Casimir inequalities for a spin-(1, 1, ½, ½) Heisenberg strip with four sites, one pentagon and one pendant spin per cell

Each cell n ∈ ℤ has spins aₙ, bₙ, cₙ and dₙ of lengths 1, 1, ½ and ½ (ħ = 1), and

H = Σₙ [aₙ·bₙ + aₙ·cₙ + cₙ·bₙ₊₁ + bₙ·aₙ₊₁ + cₙ·dₙ].

Bound the ground-state energy per cell, e, in exact rationals by adding angular momenta.

Bounds and percentage ranges are rounded outwards (lower ends down, upper ends up), but a fraction's decimal after ≈ is rounded to the nearest. The gap and percentages come from the printed bounds.

Averaged over n, let x = ⟨aₙ·bₙ⟩, y = ⟨aₙ·cₙ + cₙ·bₙ₊₁⟩/2, z = ⟨bₙ·aₙ₊₁⟩ and u = ⟨cₙ·dₙ⟩, so that e = x + 2y + z + u. A block here is two groups of spins, with one coupling inside each and one between them. The pairs in a group of total length A add up to [A(A + 1) − Σs(s + 1)]/2, and groups of lengths A ≥ B have a scalar product in [−B(A + 1), AB]. A block's lowest level, averaged over its images under the lattice's symmetries, is a linear inequality on the means, and a linear program combines these.

Single bonds give x ≥ −2, y ≥ −1, z ≥ −2 and u ≥ −3/4, so e ≥ −2 − 2 − 2 − 3/4 = −27/4 = −6.75.

Blocks of three spins:
- b₁·(a₁ + a₂) ≥ −1×(2 + 1), so x + z ≥ −3 (the last optimum had −4).
- c₁·(a₁ + b₂) ≥ −½×(2 + 1), so y ≥ −3/4 (was −1).
- c₁·(a₁ + d₁) ≥ −½×(3/2 + 1), so y + u ≥ −5/4 (was −7/4).
Then e = (x + z) + y + (y + u) ≥ −3 − 3/4 − 5/4 = −5. An optimal point is x = −5/4, y = −3/4, z = −7/4, u = −1/2.

Blocks of four spins:
- a₂·(b₁ + b₂ + c₂) ≥ −1×(5/2 + 1), so x + y + z ≥ −7/2 (was −15/4).
Then e = (x + y + z) + (y + u) ≥ −7/2 − 5/4 = −19/4 = −4.75. An optimal point is x = −1, y = −1/2, z = −2, u = −3/4. Such blocks of five or six gain nothing in x, y, z and u alone.

Bring in the uncoupled p = ⟨bₙ·cₙ + cₙ·aₙ₊₁⟩/2, q = ⟨aₙ·aₙ₊₁ + bₙ·bₙ₊₁⟩/2 and r = ⟨bₙ·cₙ₊₁ + cₙ·aₙ₊₂⟩/2, which must cancel in the end:
- With b₁ + b₂ + c₂ of length ½, 3/2 or 5/2, 5 a₂·(b₁ + b₂ + c₂) + 2 (b₁·b₂ + b₁·c₂ + b₂·c₂) is at least −5 − 4 = −9, −25/2 − 1 = −27/2 or −35/2 + 4 = −27/2, so 5x + 5y + 5z + 2p + 2q + 2r ≥ −27/2.
- With a₁ + c₁ of length ½ or 3/2, −3 a₂·(a₁ + c₁) + 2 a₁·c₁ is at least −3/2 − 2 = −7/2 or −9/2 + 1 = −7/2, so 2y − 3p − 3q ≥ −7/2.
- b₁·c₂ ≤ ½×1, so r ≤ 1/2.
Then e = (1/5)(5x + 5y + 5z + 2p + 2q + 2r) + (11/15)(y + u) + (2/15)(2y − 3p − 3q) + (4/15)u − (2/5)r ≥ −27/10 − 11/12 − 7/15 − 1/5 − 1/5 = −269/60 ≈ −4.4833. An optimal point is x = −17/15, y = −1/2, z = −8/5, u = −3/4, p = 1/10, q = 11/15, r = 1/2.

All two-group blocks of up to six among seven consecutive spins (ordered a₁, b₁, c₁, d₁, a₂, …), with 16 unknowns, give e ≥ −4.3617 from 11 inequalities, a separate certificate that is not printed. The uncoupled p, q and r were picked with hindsight, by trying subsets of the means in this program's certificate.

From above, take products of blocks in which two groups at full length are coupled to their least total spin. The projection theorem gives the moments, and a bond between blocks has their product. Periods of 1 and 2 cells were searched.
- Single spins, repeated every cell: point a₁, c₁ up and b₁, d₁ down. Then x = −1, y = (1/2 − 1/2)/2 = 0, z = −1 and u = −1/4, so e ≤ −9/4 = −2.25.
- Pairs, repeated every cell: couple c₁ with d₁ to a singlet, so that ⟨c₁·d₁⟩ = −3/4; point a₁ up and b₁ down. Then x = −1, y = 0, z = −1 and u = −3/4, so e ≤ −11/4 = −2.75.
- Up to five spins, repeated every two cells: couple a₁ + d₁ (spin 3/2) with c₁ to total spin 1, pointing up, so that ⟨a₁·c₁⟩ = −5/6, ⟨c₁·d₁⟩ = −5/12, ⟨aᶻ₁⟩ = 5/6, ⟨dᶻ₁⟩ = 5/12 and ⟨cᶻ₁⟩ = −1/4; couple b₁ + b₂ (spin 2) with a₂ to total spin 1, pointing down, so that, for example, ⟨b₁·a₂⟩ = −3/2, ⟨bᶻ₁⟩ = −3/4 and ⟨aᶻ₂⟩ = 1/2; couple c₂ with d₂ to a singlet, so that ⟨c₂·d₂⟩ = −3/4. Then x = (−5/8 − 3/2)/2 = −17/16, y = (−5/6 + 2×0 + 3/16)/4 = −31/192, z = (−3/2 − 5/8)/2 = −17/16 and u = (−5/12 − 3/4)/2 = −7/12, so e ≤ −97/32 ≈ −3.0313.

Numerically, locally translation-invariant density matrices on 9 spins certify e ≥ −3.965 (0.8 s for the best cluster tried), and a matrix-product state of bond dimension 32 certifies e ≤ −3.858 (1 s). The gap between the rational bounds −4.3617 (from all two-group blocks) and −97/32 is 1.33, about 34% of |e| ≈ 3.858. By the numerical bounds, the rational lower bound's own error is 29 to 38% of that gap.

The matrix-product state has x = −1.3177, y = −0.3293, z = −1.2649, u = −0.6174, p = 0.1113, q = 0.5527 and r = 0.2244 (uncertified). Its excess over −269/60 is the sum of each inequality's slack times its multiplier:

inequality | slack | multiplier | product
5x + 5y + 5z + 2p + 2q + 2r ≥ −27/2 | 0.7173 | 1/5 | 0.1435
y + u ≥ −5/4 | 0.3033 | 11/15 | 0.2224
2y − 3p − 3q ≥ −7/2 | 0.8494 | 2/15 | 0.1133
u ≥ −3/4 | 0.1326 | 4/15 | 0.0354
r ≤ 1/2 | 0.2756 | 2/5 | 0.1102

These products, from the rounded means, add up to 0.6248.

With coupling J on the u bonds, e = x + 2y + z + Ju. Keep to coupled pairs. Other blocks then matter too:
- c₁·(a₁ + d₁ + b₂) ≥ −½×(5/2 + 1), so 2y + u ≥ −7/4.

J | optimal x, y, z, u | e ≥
0 to 1/2 | −1, −3/4, −7/4, −1/4 | −17/4 − (1/4)J
1/2 to 4 | −1, −1/2, −2, −3/4 | −4 − (3/4)J